Bounds along a uniform stretch of BeH₄⁶⁺ (centred square)

Two electrons move in the continuum around fixed nuclei: H(1), H(2), H(3) and H(4) go round a square, at a distance R from Be at its centre. In atomic units Ĥ = h₁ + h₂ + 1/r₁₂ + 19.8284…/R, with h = −∇²/2 − 4/r_Be − 1/r_H(1) − 1/r_H(2) − 1/r_H(3) − 1/r_H(4), and the last term of Ĥ is the Coulomb energy among the centres. The point group is D4h, with Be at (0, 0, 0)R and H(1) at (1.00, 0, 0)R and the others placed by symmetry. Enclose the lowest singlet and triplet at R = 0.8, 1.5 and 2.5, and the two-electron levels between those sizes.

Bounds are rounded outwards (lower ones down, upper ones up), with a²L rounded down and the tangents' coefficients up. Gaps come from the printed numbers.

Certified lower bounds on the lowest few levels of h are:

R | 1a₁g | 1eu | 2a₁g | 1a₂u
0.8 | −12.987 | −6.344 | −5.511 | −5.509
1.5 | −10.668 | −4.751 | −4.587 | −4.317
2.5 | −9.602 | −3.658 | −3.626 | −3.513

The electrons' repulsion is positive, so filling those levels gives a lower bound, called bare. Bazley's bound restores part of the repulsion, by the Cauchy–Schwarz inequality 1/r₁₂ ≥ (Q r₁₂ Q)⁻¹ on a set Q of orbital pairs. Correlated Gaussians give the upper bound. If that lies below Bazley's bound ρ on the next level of the same symmetry (or a later one, if several are treated together), their residual, weighted by the inverse kinetic energy, gives a third lower bound (Temple and Lehmann). The lowest singlet has no node and so is totally symmetric, while for other spins the lower bounds are taken over every symmetry and Gaussians are tried in the likeliest. The leading configurations' weights are uncertified. These first tables omit the Coulomb energy among the centres, and give in brackets the gap to the upper bound as a share of the trial function's mean electron repulsion W.

R | lowest singlet found | W | bare | Bazley | ρ | best enclosure
0.8 | ¹A₁g (1a₁g)² 98% | 2.239 | −25.974 | −23.752 (7.2%) | −17.3 | [−23.590633, −23.590487] (0.0065%)
1.5 | ¹A₁g (1a₁g)² 98% | 2.190 | −21.336 | −19.202 (9.6%) | −14.346 | [−18.99127132, −18.99126639] (0.00023%)
2.5 | ¹A₁g (1a₁g)² 98% | 2.191 | −19.204 | −17.061 (9.4%) | −12.46 | [−16.85570392, −16.85570093] (0.00014%)

R | lowest triplet found | W | bare | Bazley | ρ | best enclosure
0.8 | ³Eu 1a₁g 1eu 99% | 1.094 | −19.331 | −18.216 (1.5%) | −15.487 | [−18.200166, −18.199865] (0.028%)
1.5 | ³Eu 1a₁g 1eu 98% | 0.850 | −15.419 | −14.534 (1.5%) | −12.773 | [−14.5216657, −14.5216016] (0.0075%)
2.5 | ³A₁g 1a₁g 2a₁g 96% | 0.646 | −13.260 | −12.540 (1.2%) | −11.632 | [−12.532218, −12.532111] (0.017%)

The other symmetries are above −14.4664448 at R = 1.5 and above −12.459624 at 2.5, so ³Eu and ³A₁g cross between those sizes.

R | triplet − singlet with Bazley's bounds | with the best
0.8 | [5.374487, 5.552135] | [5.390321, 5.390768]
1.5 | [4.45726639, 4.6803984] | [4.46960069, 4.46966972]
2.5 | [4.31570093, 4.528889] | [4.32348293, 4.32359292]

Scaling lengths by R turns R²Ĥ into a kinetic energy plus R times a fixed potential, so for the total energy R²E is concave. At each size a, adding the centres' unrounded energy gives totals L ≤ E ≤ U. Chords of a²L bound R²E from below, and the trial function, of kinetic energy T, gives the tangent a²T + a(U − T)R from above. U is raised by 0.0001, which covers the rounding of T for R ≥ a/2.

a | singlet [L, U] | T | a²L | tangent | halfway to the next size
0.8 | [1.1949, 1.1952] | 14.0834 | 0.7647 | 9.0134 − 10.3105R | E(1.15) ∈ [−4.7, −2.1]
1.5 | [−5.7724, −5.7722] | 13.6486 | −12.9879 | 30.7094 − 29.1312R | E(2) ∈ [−8.6, −6.8]
2.5 | [−8.9244, −8.9242] | 13.6549 | −55.7775 | 85.3432 − 56.4477R | —

a | triplet [L, U] | T | a²L | tangent | halfway to the next size
0.8 | [6.5853, 6.5858] | 11.3099 | 4.2145 | 7.2384 − 3.7792R | E(1.15) ∈ [0.4, 2.2]
1.5 | [−1.3028, −1.3025] | 9.7147 | −2.9313 | 21.8581 − 16.5258R | E(2) ∈ [−4.0, −2.8]
2.5 | [−4.6009, −4.6006] | 9.3295 | −28.7557 | 58.3094 − 34.8252R | —